Beyond T2 with three-electron density matrices: SBO⁻ with B–O at 1.5 Å, (8e, 8o)

The model geometry is linear, with these bond lengths in Å: B–O 1.24; B–S 1.71. From there B–O is set to 1.5 Å, the pieces moving rigidly. H is the Coulomb Hamiltonian of 8 electrons in the 8 natural orbitals of a ¹A₁ CASSCF/cc-pVDZ solution, with 11 inner orbitals (7 a₁, 2 b₁, 2 b₂) kept full. This finite model is defined by its integrals in double precision, and its lower bounds say nothing about the continuum.

Orbitals (C2v labels; main atomic weights):
1 (a₁): σ(B–S); S 3p 61%, B 2s 26%
2 (a₁): σ(B–O); O 2p 67%, B 2p 19%
3 (b₁), 4 (b₂): π(B–O); O 2p 84%, B 2p 13%
5 (b₁), 6 (b₂): π*(B–O, B–S); B 2p 53%, O 2p 13%, non-valence 27%
7 (a₁): σ*(B–O); B 2s 38%, O 2p 23%, B 2p 17%, non-valence 11%
8 (a₁): σ*(B–S); S 3p 31%, B 2p 27%, B 2s 13%, non-valence 15%

The determinant Φ with occupations |22220000⟩ lies at −497.1487 hartree. E is H's lowest singlet eigenvalue, in millihartree (mEh) from there, and −E will be called the correlation energy. How much of the gap that the two-electron conditions leave do the four three-electron conditions close, and which of them matter?

Energy bounds are rounded outwards (lower ones down, upper ones up). The gaps and percentages that follow come from the printed numbers, except the last sentence's shares, which are rounded to add up to 100%.

⟨H⟩ is linear in the one- and two-electron density matrices (the moments), so its minimum under conditions that every state obeys is a lower bound, here certified in interval arithmetic. The minimizing moments are called the optimum. With annihilators a, occupations n = a†a and their total N, ⟨B†B⟩ ≥ 0 for any linear combination B of monomials aa (D), a†a† (Q) or a†a (G). For aaa (T1) or a†aa (T2), the three-electron terms cancel in ⟨B†B + BB†⟩ ≥ 0. The moments are spin-invariant, and obey the sum rules ⟨X(N − 8)⟩ = ⟨XS_z⟩ = 0 for X = 1 or a†a.

Full CI (492 ¹A₁ functions) gives a state Ψ with the leading weights |22220000⟩ 0.934, |22111100⟩ 0.012, |21121010⟩ 0.010, |21210110⟩ 0.010, |22022000⟩ 0.0078, |22200200⟩ 0.0078. Ψ proves E ≤ −137.1580 and is numerically exact, so a lower bound's gap to that is its own slack. With two-electron moments alone:
conditions | E ≥ | gap | gap over −E | seconds
DQG | −144.44 | 7.282 | 5.3% | 0.3
DQG+T1 | −141.16 | 4.002 | 2.9% | 0.5
DQG+T1+T2 | −137.905 | 0.747 | 0.54% | 2.9

T1 and T2 each ask only that a sum of two squares be positive. With three-electron moments as further unknowns, each square can be held positive alone: ⟨B†B⟩ ≥ 0 for B of type aaa (D3) and a†a†a† (Q3), which add up to T1, and a†aa (E3) and a†a†a (F3), which add up to T2. The sum rules, now also with X = a†a†aa, tie the 56 electron triples to the 28 pairs. The unknowns grow from 352 to 4,488, and the new conditions are matrices of these sizes, by spatial symmetry.
operators | a₁ | a₂ | b₁ | b₂
D3, Q3, spin 1/2 | 52 | 32 | 42 | 42
D3, Q3, spin 3/2 | 12 | 16 | 14 | 14
E3, F3, spin 1/2 | 160 | 96 | 128 | 128
E3, F3, spin 3/2 | 64 | 48 | 56 | 56

Each line below adds some of them to DQG+T1+T2. An eigenvalue is the least value of a condition's mean square over B with coefficients of norm 1, and the last column has those below −10⁻⁵ of the conditions left out, at the optimum found. That optimum is uncertified. Its three-electron moments do not enter ⟨H⟩ and need not be unique, so one violated inequality can sometimes be mended at no cost, even where the whole condition cannot.
added | E ≥ | gap over −E | share of the DQG+T1+T2 gap closed | seconds | eigenvalues
D3 and Q3 | −137.905 | 0.54% | 0% | 88 | E3 −0.0063, F3 −0.0066
E3 | −137.2627 | 0.076% | 86% | 97 | Q3 −0.00055, F3 −0.00089
F3 | −137.2622 | 0.076% | 86% | 84 | D3 −0.00026, Q3 −0.00003, E3 −0.00049
E3 and F3 | −137.2008 | 0.031% | 94% | 98 | –
all four | −137.2001 | 0.031% | 94% | 100 | –

With D3 and Q3, the optimum violates F3, for example on orbitals 2 [σ(B–O)], 3, 4 [π(B–O)], 5, 6 [π*(B–O, B–S)] and 7 [σ*(B–O)]. Take B₁ = a†₃↑a†₄↑a₇↓, B₂ = a†₂↑a†₄↑a₅↓ and B₃ = a†₂↑a†₃↑a₆↓.
rounded mean of | Ψ | optimum
B₁†B₁ = (1−n₃↑)(1−n₄↑)n₇↓ = n₇↓ − n₃↑n₇↓ − n₄↑n₇↓ + n₃↑n₄↑n₇↓ | 0.000442 | 0.000144
B₂†B₂ = (1−n₂↑)(1−n₄↑)n₅↓ | 0.000432 | 0.000125
B₃†B₃ = (1−n₂↑)(1−n₃↑)n₆↓ | 0.000432 | 0.000125
B₁†B₂ = −(1−n₄↑)a†₂↑a†₇↓a₅↓a₃↑ | 0.000045 | 0.000114
B₁†B₃ = (1−n₃↑)a†₂↑a†₇↓a₆↓a₄↑ | 0.000045 | 0.000114
B₂†B₃ = −(1−n₂↑)a†₃↑a†₅↓a₆↓a₄↑ | −0.000032 | −0.000049
For B = B₁ − B₂ − B₃, the last column gives ⟨B†B⟩ = 0.000144 + 0.000125 + 0.000125 − 2×0.000114 − 2×0.000114 − 2×0.000049 = −0.000160, against 0.001062 in Ψ. T2 lets this pass, because the optimum's ⟨BB†⟩ is about 2.8, which makes up for it. Imposing this 3×3 block alone gains next to nothing.

With E3, the optimum violates F3, for example on orbitals 1 [σ(B–S)], 2 [σ(B–O)], 3, 4 [π(B–O)], 5, 6 [π*(B–O, B–S)] and 7 [σ*(B–O)]. Take B₁ = a†₃↑a†₆↑a₇↓, B₂ = a†₂↑a†₆↑a₅↓, B₃ = a†₃↑a†₄↑a₂↓ and B₄ = a†₁↑a†₃↑a₄↓.
rounded mean of | Ψ | optimum
B₁†B₁ = (1−n₃↑)(1−n₆↑)n₇↓ = n₇↓ − n₃↑n₇↓ − n₆↑n₇↓ + n₃↑n₆↑n₇↓ | 0.004167 | 0.004181
B₂†B₂ = (1−n₂↑)n₅↓(1−n₆↑) | 0.004051 | 0.004066
B₃†B₃ = n₂↓(1−n₃↑)(1−n₄↑) | 0.002441 | 0.002407
B₄†B₄ = (1−n₁↑)(1−n₃↑)n₄↓ | 0.000112 | 0.000092
B₁†B₂ = −(1−n₆↑)a†₂↑a†₇↓a₅↓a₃↑ | 0.001828 | 0.001839
B₁†B₃ = (1−n₃↑)a†₄↑a†₇↓a₆↑a₂↓ | 0.002975 | 0.002990
B₁†B₄ = −(1−n₃↑)a†₁↑a†₇↓a₆↑a₄↓ | 0.000010 | 0.000024
B₂†B₃ = a†₅↓a₆↑a₂↑a†₃↑a†₄↑a₂↓ = −a†₃↑a†₄↑a†₅↓a₆↑a₂↓a₂↑ | 0.000557 | 0.000553
B₂†B₄ = a†₅↓a₆↑a₂↑a†₁↑a†₃↑a₄↓ = −a†₁↑a†₃↑a†₅↓a₆↑a₄↓a₂↑ | 0.000000 | 0.000013
B₃†B₄ = (1−n₃↑)a†₁↑a†₂↓a₄↓a₄↑ | 0.000015 | 0.000140
For B = 3B₁ − B₂ − 4B₃ + 4B₄, the last column gives ⟨B†B⟩ = 9×0.004181 + 0.004066 + 16×0.002407 + 16×0.000092 − 6×0.001839 − 24×0.002990 + 24×0.000024 + 8×0.000553 − 8×0.000013 − 32×0.000140 = −0.000699, against 0.004250 in Ψ. T2 lets this pass, because the optimum's ⟨BB†⟩ is about 0.33, which makes up for it. Imposing this 4×4 block alone gains next to nothing.

With F3, the optimum violates E3, for example on orbitals 5 [π*(B–O, B–S)], 7 [σ*(B–O)] and 8 [σ*(B–S)]. Take B₁ = a†₈↓a₇↑a₅↑ and B₂ = a†₈↓a₈↑a₅↑.
rounded mean of | Ψ | optimum
B₁†B₁ = n₅↑n₇↑(1−n₈↓) = n₅↑n₇↑ − n₅↑n₇↑n₈↓ | 0.002208 | 0.002246
B₂†B₂ = n₅↑n₈↑(1−n₈↓) | 0.000033 | 0.000014
B₁†B₂ = n₅↑(1−n₈↓)a†₇↑a₈↑ | 0.000185 | 0.000204
In the last column the cross term's size exceeds the Cauchy–Schwarz limit √(0.002246×0.000014) = 0.000177. For B = B₁ − 9B₂, ⟨B†B⟩ = 0.002246 + 81×0.000014 − 18×0.000204 = −0.000292, against 0.001551 in Ψ. T2 lets this pass, because the optimum's ⟨BB†⟩ is about 0.047, which makes up for it. Imposing this 2×2 block alone gains next to nothing.

The optima can be compared with Ψ. In this selection, n with no arrow counts both spins, and S is an orbital's spin.
rounded mean of | Ψ | all four | DQG+T1+T2 | DQG
n₁ | 1.987 | 1.987 | 1.987 | 1.985
n₂ | 1.961 | 1.961 | 1.960 | 1.957
n₃, n₄ | 1.958 | 1.958 | 1.957 | 1.953
n₅, n₆ | 0.042 | 0.042 | 0.043 | 0.047
n₇ | 0.040 | 0.041 | 0.041 | 0.045
n₈ | 0.012 | 0.012 | 0.012 | 0.014
a†₅↑a†₅↓a₃↓a₃↑ | −0.091 | −0.091 | −0.092 | −0.094
a†₇↑a†₇↓a₂↓a₂↑ | −0.085 | −0.085 | −0.086 | −0.084
a†₈↑a†₈↓a₁↓a₁↑ | −0.068 | −0.068 | −0.068 | −0.072
S₃·S₅ | −0.015 | −0.015 | −0.015 | −0.015
S₂·S₇ | −0.014 | −0.014 | −0.013 | −0.014

So −137.2001 ≤ E ≤ −137.1580. The three-electron conditions divide the gap by about 0.747/0.0421 = 18, for 34 times the run time. What is left is the sum of the certificate's squares in Ψ. In the one found, before rounding, E3 holds 57%, F3 holds 40% and Q3 holds 3%.